Which occupied and virtual blocks of T1 and T2 matter: 7 electrons in 7 orbitals of the radical cation of 1-azabutadiene with its C2–C3–N–H9 dihedral at 0°

C₃H₅N⁺, the radical cation of 1-azabutadiene (SMILES C=CC=N, with its heavy atoms numbered from the left), with its C2–C3–N–H9 dihedral at 0°. Bond lengths in Å: C3–N 1.22; C2–H7 1.08; N–H9 1.01. We keep 7 electrons in 7 localized ROHF/cc-pVDZ orbitals of the doublet, and freeze the other 22. Filled in the mean field: 1 = σ(N–H9), 2 = σ(C2–H7), 3 = π(C3–N). Half filled: 4 = sp(N). Empty: 5 = π*(C3–N), 6 = σ*(N–H9), 7 = σ*(C2–H7).

H = Σ h_pq E_pq + ½ Σ (pq|rs)(E_pq E_rs − δ_qr E_ps), where E_pq = a_p†a_q + b_p†b_q, and a and b annihilate up and down electrons. Our bounds are for this finite model, defined by these rounded integrals, with h_pq = h_qp, (pq|rs) = (qp|rs) = (rs|pq) and all others zero. Repulsion integrals under 4 were replaced by their mean field. All energies are in millihartree.
h11 = −3884, h22 = −2626, h33 = −3280, h44 = −3352, h55 = −2511, h66 = −2606, h77 = −1685, h12 = −3, h14 = −19, h16 = −428, h17 = −7, h24 = −55, h27 = −59, h35 = 406, h46 = 66, h47 = −9, h67 = −5
(11|11) = 797, (11|22) = 193, (11|33) = 515, (11|44) = 570, (11|55) = 383, (11|66) = 679, (11|77) = 188, (22|22) = 706, (22|33) = 218, (22|44) = 208, (22|55) = 270, (22|66) = 187, (22|77) = 647, (33|33) = 568, (33|44) = 535, (33|55) = 471, (33|66) = 447, (33|77) = 212, (44|44) = 667, (44|55) = 421, (44|66) = 491, (44|77) = 203, (55|55) = 530, (55|66) = 339, (55|77) = 266, (66|66) = 672, (66|77) = 183, (77|77) = 649
(13|13) = 44, (14|14) = 64, (15|15) = 25, (16|16) = 153, (25|25) = 4, (27|27) = 154, (34|34) = 28, (35|35) = 119, (36|36) = 17, (45|45) = 14, (46|46) = 34, (56|56) = 10
(11|14) = −19, (11|16) = 85, (11|17) = 7, (11|24) = 12, (11|26) = −5, (11|35) = −148, (11|46) = 17, (11|47) = −4, (22|14) = −13, (22|16) = 9, (22|24) = −5, (22|26) = 9, (22|27) = 12, (22|35) = 30, (22|46) = −7, (22|47) = 11, (33|14) = 12, (33|16) = 114, (33|24) = 11, (33|27) = 16, (33|35) = −89, (33|46) = −30, (44|14) = 50, (44|16) = 126, (44|24) = 15, (44|27) = 15, (44|35) = −121, (44|46) = −25, (44|47) = −6, (55|14) = 7, (55|16) = 77, (55|24) = 6, (55|27) = 39, (55|35) = 32, (55|46) = −27, (66|14) = −36, (66|16) = 6, (66|17) = 6, (66|24) = 9, (66|26) = −5, (66|35) = −117, (66|46) = 24, (77|14) = −12, (77|16) = 8, (77|24) = −6, (77|26) = 8, (77|35) = 30, (77|46) = −6, (77|47) = 9
(13|15) = −32, (13|34) = 11, (13|36) = 22, (13|45) = −9, (13|56) = −18, (14|16) = 26, (14|35) = −11, (14|46) = 14, (15|34) = −8, (15|36) = −16, (15|45) = 9, (15|56) = 13, (16|24) = 4, (16|27) = 4, (16|35) = −48, (16|46) = −36, (24|27) = 4, (24|35) = −4, (27|35) = 12, (27|47) = −4, (34|45) = −18, (36|56) = −13

We want the energy E of the lowest doublet to within 0.2, using only some blocks of the three-index conditions. A block takes each factor from one class of the mean field's orbitals: occupied (o), {1,2,3}; singly occupied (s), {4}; virtual (v), {5,6,7}. The variational 2-RDM (two-electron reduced density matrix) lower bound, or bootstrap, is a semidefinite program. Its unknowns are the one- and two-body moments (expectation values), and it minimizes ⟨H⟩ under conditions that the true state meets. The moments that it finds, the minimizer, need not be those of any state. They can be taken real, and averaged over spin rotations and the changes of orbitals' signs that leave H unchanged. For an open shell, averaging over rotations makes the program smaller but the bound weaker. We start with the sum rules ⟨N⟩ = 7, ⟨E_pq N⟩ = 7⟨E_pq⟩ and ⟨S²⟩ = ¾, and with ⟨O†O⟩ ≥ 0 for every O that removes two electrons (the P condition), adds two (Q) or moves one (G). At each step we try further conditions, shortlist them, and from that list keep the cheapest that meets the target, or else the cheapest that gains at least three quarters as much as the best. A new block can be a matrix of its own, or share one with other blocks, which adds the entries between them. If it joins the last matrix that we kept, we count only the rise in cost.

For orbital 1, say, α1 = a1†a1, β1 = b1†b1, α1′ = 1 − α1, n1 = E11, m1 = 2 − n1, q1 = n1 − 1, S1 is its spin, and z1 and d1 project on zero and double occupation. A configuration lists the number of electrons in each orbital. The upper bound comes from a trial state, here the lowest doublet eigenvector, at −14758.566. Its main configurations, with their weights rounded down, are 2221000 96.1%, 2201200 1.4%, 2021002 0.71%, 2211100 0.64%, 0221020 0.52%, 1211110 0.23%. Numbers are computed in floating point unless they are called proved. Proved bounds are rounded outwards. Unproved energies and gains can be off by 1 in their last digit, as we round them so that they add up. Working uses the printed numbers, an expectation value given without working uses the unrounded moments, and a 0 may be a small number rounded.

Step 1. P, Q and G give −14764.233, which leaves a gap of 5.667. We show a few of the moments, rounded, in units of 10⁻⁴. We mostly pick ones that differ a lot from the trial state's, or that a test below depends on.
moment | meaning | trial state | minimizer
m2m3 | holes in σ(C2–H7) times holes in π(C3–N) | 8 | 119
m2n5 | holes in σ(C2–H7) times electrons in π*(C3–N) | 8 | 112
m2n7 | holes in σ(C2–H7) times electrons in σ*(C2–H7) | 297 | 303
m3q4 | holes in π(C3–N) times excess electrons in sp(N) | 2 | 122
q4n5 | excess electrons in sp(N) times electrons in π*(C3–N) | 1 | 107
E53² | a pair from π(C3–N) to π*(C3–N) | −2404 | −2614
E61E53 | electrons from σ(N–H9) to σ*(N–H9) and from π(C3–N) to π*(C3–N) | 781 | 1006
Against the trial state, the minimizer changes the terms of H that move no electrons by +5.84. Among the others, it saves most on moving a pair from π(C3–N) to π*(C3–N) (−2.51), then two electrons from σ(N–H9) and π(C3–N) to π*(C3–N) and σ*(N–H9) (−1.78), then a pair from σ(N–H9) to σ*(N–H9) (−1.74).

To find the numbered tests, we scan thousands of simple three-index inequalities at the minimizer, and pick a few that it breaks, favouring short ones with a large estimated gain.

Erdahl's T2 condition is ⟨O†O + OO†⟩ ≥ 0 for any sum O of products of a creator followed by two annihilators. The three-body terms cancel.
(1) This tests a diagonal element of T2 on σ(C2–H7), π(C3–N) and σ*(C2–H7), with u = E37a2, writing (u,v) for ⟨u†v + vu†⟩.
(u,u) = ⟨m2 − ½ m2m3 − ½ m2n7 + ½ m3n7 − 2 S3·S7⟩ = 161 − ½(119) − ½(303) + ½(11) − 2(−1) = −42.5, which is impossible. The trial state gives 1.6.

T1 is like T2, but for products of three annihilators.
(2) This tests the spins and occupations of σ(C2–H7), π*(C3–N) and σ*(C2–H7) with the T1 operators u = a2a5b7 and v = b2a5a7.
(u,u) = ⟨α2α5β7 + α2′α5′β7′⟩ = ⟨½ m2 − ¼ m2n5 − ¼ m2n7 + ¼ n5n7 + ⅓ S2·S5 − ⅓ S2·S7 − ⅓ S5·S7⟩ = ½(161) − ¼(112) − ¼(303) + ¼(8) + ⅓(6) − ⅓(−2) − ⅓(−2) ≈ −17.9, which is already impossible
(v,v) = ⟨β2α5α7 + β2′α5′α7′⟩ = ⟨½ m2 − ¼ m2n5 − ¼ m2n7 + ¼ n5n7 − ⅓ S2·S5 − ⅓ S2·S7 + ⅓ S5·S7⟩ = ½(161) − ¼(112) − ¼(303) + ¼(8) − ⅓(6) − ⅓(−2) + ⅓(−2) = −23.25, which is already impossible
(u,v) = ⟨−a2†b7†b2a7⟩ = ⟨⅔ S2·S7⟩ = ⅔(−2) ≈ −1.3
For O = u + v, (O,O) = −17.9 + (−23.25) + 2(−1.3) ≈ −44, which is impossible. The trial state gives 0.4.

A condition's cost is its number of Lagrange multipliers: one for an equation or inequality, and r(r + 1)/2 for each spin block with r rows, which makes 3724 for P, Q and G. Its least eigenvalue is that of its matrix at the current minimizer, in the moments' units, with a row for each distinct product of operators. Its gain is the rise in the bound when we add it and solve again.
condition | cost | least eigenvalue | gain
T1 on ooo | 37 | 9655 | 0.000
T1 on oos | 51 | 4807 | 0.000
T1 on oov | 423 | −16 | 0.308
T1 on oss | 6 | −28 | 0.062
T1 on osv | 216 | −30 | 0.449
T1 on ovv | 423 | −28 | 0.543
T1 on ssv | 6 | −2.4 | 0.001
T1 on svv | 51 | 4834 | 0.000
T1 on vvv | 37 | 9649 | 0.000
T2 on o†oo | 423 | −1.2 | 0.001
T2 on o†os | 216 | −34 | 0.112
T2 on o†ov | 1863 | −25 | 0.812
T2 on o†ss | 6 | −0.95 | 0.000
T2 on o†sv | 216 | 4833 | 0.000
T2 on o†vv | 423 | 9625 | 0.000
T2 on s†oo | 51 | 4834 | 0.000
T2 on s†os | 27 | 4946 | 0.000
T2 on s†ov | 216 | −21 | 0.194
T2 on s†ss | 1 | 5016 | 0.000
T2 on s†sv | 27 | 4936 | 0.000
T2 on s†vv | 51 | 4810 | 0.000
T2 on v†oo | 423 | 9627 | 0.000
T2 on v†os | 216 | 4803 | 0.000
T2 on v†ov | 1863 | −17 | 0.384
T2 on v†ss | 6 | −20 | 0.022
T2 on v†sv | 216 | −23 | 0.121
T2 on v†vv | 423 | −2.1 | 0.009
We keep T2 on o†ov, and the gap falls to 4.855.

Step 2.
moment | meaning | trial state | minimizer
m3n5 | holes in π(C3–N) times electrons in π*(C3–N) | 687 | 828
S3·S4 | spin correlation of π(C3–N) and sp(N) | −1 | 48
S4·S7 | spin correlation of sp(N) and σ*(C2–H7) | 0 | −42
E53 | an electron from π(C3–N) to π*(C3–N) | 466 | 532
E43E54 | electrons from π(C3–N) to sp(N) and from sp(N) to π*(C3–N) | 731 | 1045

(3) This tests the amplitude for moving an electron from π(C3–N) to π*(C3–N) with the T1 operators u = a3b4a5, v = a3b3a4 and w = a4a5b5.
(u,u) = ⟨α3β4α5 + α3′β4′α5′⟩ = ⟨¼ m3 + ¼ n5 − ¼ m3q4 − ¼ m3n5 + ¼ q4n5 − ⅓ S3·S4 + ⅓ S3·S5 − ⅓ S4·S5⟩ = 8
(v,v) = ⟨α3β3α4 + α3′β3′α4′⟩ = ⟨½ − ½ m3 + ½ q4 + z3 − ½ m3q4⟩ = 4981
(w,w) = ⟨α4α5β5 + α4′α5′β5′⟩ = ⟨½ − ½ q4 − ½ n5 + d5 + ½ q4n5⟩ = 4951
(u,v) = ⟨a5†b4†b3a4⟩ = ⟨⅙ E53 + ⅙ E53q4 + ⅓ E43E54⟩ = 440
(u,w) = ⟨−a4†b5†b4a3⟩ = ⟨−⅙ E53 − ⅙ E53q4 − ⅓ E43E54⟩ = −440
(v,w) = ⟨a5†b5†b3a3⟩ = ⟨½ E53²⟩ = −1275
For O = 13u − v + w, (O,O) = 169(8) + 4981 + 4951 − 26(440) + 26(−440) − 2(−1275) = −9046, which is impossible. The trial state gives 1917.

(4) This tests the amplitude for moving an electron from π(C3–N) to π*(C3–N) with the T2 operators u = E43a5, v = E43a3 and w = E45a5.
(u,u) = ⟨½ m3 + ½ n5 + ½ m3q4 − ½ m3n5 − ½ q4n5 − 2 S3·S4⟩ = −55, which is already impossible
(v,v) = ⟨½ − ½ m3 − ½ q4 + z3 + ½ m3q4⟩ = 4970
(w,w) = ⟨½ + ½ q4 − ½ n5 + d5 − ½ q4n5⟩ = 4978
(u,v) = ⟨−½ E53m3 − ½ E53q4 − ½ E43E54⟩ = −489
(u,w) = ⟨½ E53n5 + ½ E43E54⟩ = 478
(v,w) = ⟨½ E53²⟩ = −1275
For O = 11u + v − w, (O,O) = 121(−55) + 4970 + 4978 + 22(−489) − 22(478) − 2(−1275) = −15431, which is impossible. The trial state gives 3854.

From here on we list a block on its own only if its least eigenvalue is negative, and among the six lowest for single blocks. We try only a few shared matrices: up to five that add a block to the last matrix that we kept and, from step 3, up to two that pair new blocks of the other type, T1 or T2. Where there are more to choose from, we compare their least eigenvalues, and favour low ones. We solve with 31 conditions, and list 11.
condition | cost | least eigenvalue | gain
T1 on osv | 216 | −40 | 0.418
T1 on ssv | 6 | −13 | 0.044
T2 on o†os | 216 | −44 | 0.191
T2 on s†ov | 216 | −33 | 0.208
T2 on v†ov | 1863 | −13 | 0.384
T2 on v†sv | 216 | −27 | 0.040
T2 on o†ov and o†os in one matrix | 1431 | −47 | 0.409
T2 on o†ov and s†os in one matrix | 432 | −30 | 0.239
T2 on o†ov and s†ov in one matrix | 1431 | −45 | 0.410
T2 on o†ov and v†ov in one matrix | 5508 | −17 | 0.704
T2 on o†ov and v†sv in one matrix | 1431 | −27 | 0.124
The last addition has raised the gain of T2 on o†os from 0.112 to 0.191. We keep T2 on o†ov and v†ov in one matrix, and the gap falls to 4.151.

Step 3.
moment | meaning | trial state | minimizer
z3 | π(C3–N) empty | 149 | 203
m3n5 | holes in π(C3–N) times electrons in π*(C3–N) | 687 | 817
S3·S4 | spin correlation of π(C3–N) and sp(N) | −1 | 42
E53 | an electron from π(C3–N) to π*(C3–N) | 466 | 534
E43E54 | electrons from π(C3–N) to sp(N) and from sp(N) to π*(C3–N) | 731 | 1056

(5) This tests the amplitude for moving an electron from π(C3–N) to π*(C3–N) with the T2 operators u = b3†a3b4, v = b3†a4b5 and w = a5†a3a4.
(u,u) = ⟨α3β3′β4 + α3′β3β4′⟩ = ⟨½ m3 − z3 − ⅔ S3·S4⟩ = −3, which is already impossible
(v,v) = ⟨β3′α4β5 + β3α4′β5′⟩ = ⟨½ − ¼ m3 − ½ q4 − ¼ n5 + ¼ m3q4 + ¼ m3n5 + ¼ q4n5 + ⅓ S3·S4 − ⅓ S3·S5 − ⅓ S4·S5⟩ = 5030
(w,w) = ⟨α3α4α5′ + α3′α4′α5⟩ = ⟨½ − ¼ m3 + ½ q4 − ¼ n5 − ¼ m3q4 + ¼ m3n5 − ¼ q4n5 + ⅓ S3·S4 − ⅓ S3·S5 − ⅓ S4·S5⟩ = 5018
(u,v) = ⟨a4†b5†b4a3⟩ = ⟨⅙ E53 + ⅙ E53q4 + ⅓ E43E54⟩ = 442
(u,w) = ⟨a5†b4†b3a4⟩ = ⟨⅙ E53 + ⅙ E53q4 + ⅓ E43E54⟩ = 442
(v,w) = ⟨−a5†b5†b3a3⟩ = ⟨−½ E53²⟩ = 1266
For O = 14u − v − w, (O,O) = 196(−3) + 5030 + 5018 − 28(442) − 28(442) + 2(1266) = −12760, which is impossible. The trial state gives 3586.

(6) This tests the amplitude for moving an electron from π(C3–N) to π*(C3–N) with the T1 operators u = a3b4a5, v = a3a4b5 and w = a3b3a4.
(u,u) = ⟨α3β4α5 + α3′β4′α5′⟩ = ⟨¼ m3 + ¼ n5 − ¼ m3q4 − ¼ m3n5 + ¼ q4n5 − ⅓ S3·S4 + ⅓ S3·S5 − ⅓ S4·S5⟩ = 16
(v,v) = ⟨α3α4β5 + α3′α4′β5′⟩ = ⟨¼ m3 + ¼ n5 − ¼ m3q4 − ¼ m3n5 + ¼ q4n5 + ⅓ S3·S4 − ⅓ S3·S5 − ⅓ S4·S5⟩ = 55
(w,w) = ⟨α3β3α4 + α3′β3′α4′⟩ = ⟨½ − ½ m3 + ½ q4 + z3 − ½ m3q4⟩ = 4968
(u,v) = ⟨−a4†b5†b4a5⟩ = ⟨⅔ S4·S5⟩ = −40
(u,w) = ⟨a5†b4†b3a4⟩ = ⟨⅙ E53 + ⅙ E53q4 + ⅓ E43E54⟩ = 442
(v,w) = ⟨b5†b3α3′ − b5†b3α4⟩ = ⟨−⅓ E53 + ½ E53m3 − ⅓ E53q4 − ⅙ E43E54⟩ = −397
For O = 14u + 3v − w, (O,O) = 196(16) + 9(55) + 4968 + 84(−40) − 28(442) − 6(−397) = −4755, which is impossible. The trial state gives 2771.

We solve with 32 conditions, and list 13.
condition | cost | least eigenvalue | gain
T1 on osv | 216 | −34 | 0.278
T1 on ovv | 423 | −4.4 | 0.024
T1 on ssv | 6 | −1.0 | 0.000
T2 on o†os | 216 | −35 | 0.137
T2 on s†ov | 216 | −32 | 0.197
T2 on v†sv | 216 | −11 | 0.035
T2 on o†ov, v†ov and o†os in one matrix | 2646 | −40 | 0.408
T2 on o†ov, v†ov and s†os in one matrix | 837 | −30 | 0.308
T2 on o†ov, v†ov and s†ov in one matrix | 2646 | −49 | 0.532
T2 on o†ov, v†ov and s†sv in one matrix | 837 | −22 | 0.425
T2 on o†ov, v†ov and v†sv in one matrix | 2646 | −15 | 0.240
T1 on osv and svv in one matrix | 456 | −52 | 0.882
T1 on oos and osv in one matrix | 456 | −52 | 0.885
We keep T1 on oos and osv in one matrix, and the gap falls to 3.266.

Step 4.
moment | meaning | trial state | minimizer
m1m2 | holes in σ(N–H9) times holes in σ(C2–H7) | 3 | 70
m1n6 | holes in σ(N–H9) times electrons in σ*(N–H9) | 265 | 307
m2n6 | holes in σ(C2–H7) times electrons in σ*(N–H9) | 3 | 76
E53 | an electron from π(C3–N) to π*(C3–N) | 466 | 495
E61E64 | electrons from σ(N–H9) to σ*(N–H9) and from sp(N) to σ*(N–H9) | 247 | 405
Against the trial state, the minimizer changes the terms of H that move no electrons by +3.95. Among the others, it saves most on moving an electron from π(C3–N) to π*(C3–N) (−1.40), then two electrons from σ(N–H9) and sp(N) to σ*(N–H9) (−1.14), then a pair from π(C3–N) to π*(C3–N) (−0.65).

(7) This tests the amplitude for moving two electrons from σ(N–H9) and sp(N) to σ*(N–H9) with the T1 operators u = a1a6b6, v = a1a5b5 and w = a1b1a4.
(u,u) = ⟨α1α6β6 + α1′α6′β6′⟩ = ⟨½ m1 + d6 − ½ m1n6⟩ = ½(164) + 75 − ½(307) = 3.5
(v,v) = ⟨α1α5β5 + α1′α5′β5′⟩ = ⟨½ m1 + d5 − ½ m1n5⟩ = ½(164) + 169 − ½(80) = 211
(w,w) = ⟨α1β1α4 + α1′β1′α4′⟩ = ⟨½ − ½ m1 + ½ q4 + z1 − ½ m1q4⟩ = 5000 − ½(164) + ½(5) + 66 − ½(3) = 4985
(u,v) = ⟨a6†b6†b5a5⟩ = ⟨½ E65²⟩ = ½(51) = 25.5
(u,w) = ⟨−a6†b6†b1a4⟩ = ⟨−½ E61E64⟩ = −½(405) = −202.5
(v,w) = ⟨−a5†b5†b1a4⟩ = ⟨−½ E51E54⟩ = −½(−291) = 145.5
For O = 20u − 3v + w, (O,O) = 400(3.5) + 9(211) + 4985 − 120(25.5) + 40(−202.5) − 6(145.5) = −3749, which is impossible. The trial state gives 2271.

We solve with 30 conditions, and list 13.
condition | cost | least eigenvalue | gain
T1 on oov | 423 | −2.7 | 0.020
T1 on oss | 6 | −2.6 | 0.002
T1 on ovv | 423 | −6.0 | 0.079
T2 on s†ov | 216 | −0.57 | 0.002
T2 on v†ss | 6 | −4.6 | 0.004
T2 on v†vv | 423 | −1.1 | 0.001
T1 on oos, osv and oov in one matrix | 1260 | −15 | 0.273
T1 on oos, osv and oss in one matrix | 87 | −18 | 0.117
T1 on oos, osv and ovv in one matrix | 1260 | −21 | 0.733
T1 on oos, osv and ssv in one matrix | 87 | −18 | 0.111
T1 on oos, osv and svv in one matrix | 330 | −34 | 0.641
T2 on o†sv and v†ss in one matrix | 276 | −15 | 0.039
T2 on o†os and v†ss in one matrix | 276 | −14 | 0.037
The last addition has raised the gain of T1 on ovv from 0.024 to 0.079. We keep T1 on oos, osv and svv in one matrix, and the gap falls to 2.625.

Step 5.
moment | meaning | trial state | minimizer
m2n5 | holes in σ(C2–H7) times electrons in π*(C3–N) | 8 | 72
m2n6 | holes in σ(C2–H7) times electrons in σ*(N–H9) | 3 | 78
m3n6 | holes in π(C3–N) times electrons in σ*(N–H9) | 32 | 113
S2·S5 | spin correlation of σ(C2–H7) and π*(C3–N) | 0 | 6
E61E64 | electrons from σ(N–H9) to σ*(N–H9) and from sp(N) to σ*(N–H9) | 247 | 403

(8) This tests the spins and occupations of σ(C2–H7), π*(C3–N) and σ*(C2–H7) with the T1 operators u = a2b5a7, v = a2a5b7 and w = b2a5a7.
(u,u) = ⟨α2β5α7 + α2′β5′α7′⟩ = ⟨½ m2 − ¼ m2n5 − ¼ m2n7 + ¼ n5n7 − ⅓ S2·S5 + ⅓ S2·S7 − ⅓ S5·S7⟩ = ½(167) − ¼(72) − ¼(303) + ¼(34) − ⅓(6) + ⅓(−2) − ⅓(4) = −5.75, which is already impossible
(v,v) = ⟨α2α5β7 + α2′α5′β7′⟩ = ⟨½ m2 − ¼ m2n5 − ¼ m2n7 + ¼ n5n7 + ⅓ S2·S5 − ⅓ S2·S7 − ⅓ S5·S7⟩ = ½(167) − ¼(72) − ¼(303) + ¼(34) + ⅓(6) − ⅓(−2) − ⅓(4) ≈ −0.4, which is already impossible
(w,w) = ⟨β2α5α7 + β2′α5′α7′⟩ = ⟨½ m2 − ¼ m2n5 − ¼ m2n7 + ¼ n5n7 − ⅓ S2·S5 − ⅓ S2·S7 + ⅓ S5·S7⟩ = ½(167) − ¼(72) − ¼(303) + ¼(34) − ⅓(6) − ⅓(−2) + ⅓(4) = −1.75, which is already impossible
(u,v) = ⟨−a5†b7†b5a7⟩ = ⟨⅔ S5·S7⟩ = ⅔(4) ≈ 2.7
(u,w) = ⟨−a2†b5†b2a5⟩ = ⟨⅔ S2·S5⟩ = ⅔(6) = 4
(v,w) = ⟨−a2†b7†b2a7⟩ = ⟨⅔ S2·S7⟩ = ⅔(−2) ≈ −1.3
For O = 2u − v − w, (O,O) = 4(−5.75) + (−0.4) + (−1.75) − 4(2.7) − 4(4) + 2(−1.3) ≈ −55, which is impossible. The trial state gives 1.3.

We solve with 29 conditions, and list 13.
condition | cost | least eigenvalue | gain
T1 on oov | 423 | −4.1 | 0.029
T1 on ovv | 423 | −8.9 | 0.132
T2 on s†ov | 216 | −1.5 | 0.007
T2 on v†ss | 6 | −3.9 | 0.003
T2 on v†sv | 216 | −3.4 | 0.014
T2 on v†vv | 423 | −2.6 | 0.007
T1 on oos, osv, svv and ooo in one matrix | 340 | −6.9 | 0.153
T1 on oos, osv, svv and oov in one matrix | 1530 | −22 | 0.474
T1 on oos, osv, svv and oss in one matrix | 114 | −26 | 0.167
T1 on oos, osv, svv and ovv in one matrix | 1530 | −24 | 0.759
T1 on oos, osv, svv and ssv in one matrix | 114 | −19 | 0.158
T2 on o†sv and v†ss in one matrix | 276 | −18 | 0.053
T2 on v†ss and v†sv in one matrix | 276 | −17 | 0.064
The last addition has raised the gain of T1 on ovv from 0.079 to 0.132. We keep T1 on oos, osv, svv and ovv in one matrix, and the gap falls to 1.866.

Step 6.
moment | meaning | trial state | minimizer
m1m3 | holes in σ(N–H9) times holes in π(C3–N) | 31 | 86
m3n5 | holes in π(C3–N) times electrons in π*(C3–N) | 687 | 739
m3n6 | holes in π(C3–N) times electrons in σ*(N–H9) | 32 | 102
E31² | a pair from σ(N–H9) to π(C3–N) | 35 | 50
E53² | a pair from π(C3–N) to π*(C3–N) | −2404 | −2471

(9) This tests the amplitude for moving a pair from σ(N–H9) to π(C3–N) with the T1 operators u = a3b3a5 and v = a1b1a5.
(u,u) = ⟨α3β3α5 + α3′β3′α5′⟩ = ⟨½ n5 + z3 − ½ m3n5⟩ = ½(414) + 159 − ½(739) = −3.5, which is already impossible
(v,v) = ⟨α1β1α5 + α1′β1′α5′⟩ = ⟨½ n5 + z1 − ½ m1n5⟩ = ½(414) + 62 − ½(77) = 230.5
(u,v) = ⟨a3†b3†b1a1⟩ = ⟨½ E31²⟩ = ½(50) = 25
For O = 9u − v, (O,O) = 81(−3.5) + 230.5 − 18(25) = −503, which is impossible. The trial state gives 77.

We solve with 28 conditions, and list 9.
condition | cost | least eigenvalue | gain
T1 on oov | 423 | −10 | 0.253
T2 on v†sv | 216 | −8.2 | 0.096
T1 on oos, osv, svv, ovv and ooo in one matrix | 565 | −4.3 | 0.090
T1 on oos, osv, svv, ovv and oov in one matrix | 2340 | −19 | 0.796
T1 on oos, osv, svv, ovv and oss in one matrix | 195 | −15 | 0.045
T1 on oos, osv, svv, ovv and ssv in one matrix | 195 | −21 | 0.174
T1 on oos, osv, svv, ovv and vvv in one matrix | 565 | −7.1 | 0.076
T2 on o†os and o†ss in one matrix | 276 | −16 | 0.026
T2 on o†os and v†sv in one matrix | 837 | −8.7 | 0.114
The last addition has raised the gain of T1 on oov from 0.029 to 0.253. We keep T1 on oos, osv, svv, ovv and oov in one matrix, and the gap falls to 1.070.

Step 7.
moment | meaning | trial state | minimizer
m1m2 | holes in σ(N–H9) times holes in σ(C2–H7) | 3 | 28
m2n6 | holes in σ(C2–H7) times electrons in σ*(N–H9) | 3 | 30
S2·S4 | spin correlation of σ(C2–H7) and sp(N) | 0 | 2
E42m3 | an electron from σ(C2–H7) to sp(N), times holes in π(C3–N) | 4 | 51
E51E63 | electrons from σ(N–H9) to π*(C3–N) and from π(C3–N) to σ*(N–H9) | 96 | 148
Against the trial state, the minimizer changes the terms of H that move no electrons by +1.67. Among the others, it saves most on moving two electrons from σ(N–H9) and π(C3–N) to π*(C3–N) and σ*(N–H9) (−0.57), then two electrons from σ(N–H9) and sp(N) to σ*(N–H9) (−0.41), then a pair from π(C3–N) to π*(C3–N) (−0.41).

T2′ extends T2 by letting each of its two squares add its own single annihilators, on any of the same orbitals, to O.
(10) This tests the amplitude for moving an electron from σ(C2–H7) to sp(N) with the T2′ operators u = E42a7, v = E47a2 and w = m3a7.
(u,u) = ⟨½ m2 + ½ n7 + ½ m2q4 − ½ m2n7 − ½ q4n7 − 2 S2·S4⟩ = 0
(v,v) = ⟨½ m2 + ½ n7 + ½ m2q4 − ½ m2n7 − ½ q4n7 − 2 S4·S7⟩ = 0
(w,w) = ⟨m3 + 2 z3⟩ = 726
(u,v) = ⟨−¼ m2 − ¼ n7 − ¼ m2q4 + ¼ m2n7 + ¼ q4n7 + S2·S4 − S2·S7 + S4·S7⟩ = 4
(u,w) = ⟨E42m3⟩ = 51
(v,w) = ⟨−½ E42m3⟩ = −26
For O = 11u − 8v − w, (O,O) = 121(0) + 64(0) + 726 − 176(4) − 22(51) + 16(−26) = −1516, which is impossible. The trial state gives 766.

We solve with 26 conditions, and list 9.
condition | cost | least eigenvalue | gain
T1 on ssv | 6 | −1.1 | 0.000
T2 on s†ov | 216 | −1.2 | 0.002
T2 on v†sv | 216 | −1.4 | 0.006
T1 on oos, osv, svv, ovv, oov and ooo in one matrix | 790 | −3.5 | 0.092
T1 on oos, osv, svv, ovv, oov and oss in one matrix | 276 | −6.4 | 0.057
T1 on oos, osv, svv, ovv, oov and ssv in one matrix | 276 | −9.7 | 0.058
T1 on oos, osv, svv, ovv, oov and vvv in one matrix | 790 | −2.0 | 0.048
T2 on v†ss and v†sv in one matrix | 276 | −4.1 | 0.008
T2 on s†ov and v†vv in one matrix | 1206 | −3.3 | 0.009
The last addition has cut the gain of T2 on v†sv from 0.096 to 0.006. We keep T1 on oos, osv, svv, ovv, oov and ooo in one matrix, and the gap falls to 0.978.

We stop here, at our limit of seven steps.

These seven additions cost 12817, and fall short of the target. Leaving out each matrix in turn would lose 0.070 and 3.173. For comparison, P, Q and G would leave 0.867 with all of T1 at a cost of 6958, or 0.115 with all of T2′ at a cost of 74781.

For the member of the multiplet with Sz = S, which S₊ annihilates, instead of the average over rotations, P, Q and G alone would cost 10675 and leave an energy gap of 2.352.

For the conditions that we kept, the Lagrange multipliers write H as a constant plus terms with nonnegative expectation values (a sum-of-squares certificate, too long to print). Rounding them and the trial state, checking in exact arithmetic and rounding the result outwards proves −14759.544 ≤ E ≤ −14758.565.
Evaluating the certificate in the trial state shows where the remaining gap is, rounded so as to add up: 0.060 in P, 0.101 in Q, 0.328 in G, 0.100 in T2 on o†ov and v†ov in one matrix and 0.389 in T1 on oos, osv, svv, ovv, oov and ooo in one matrix.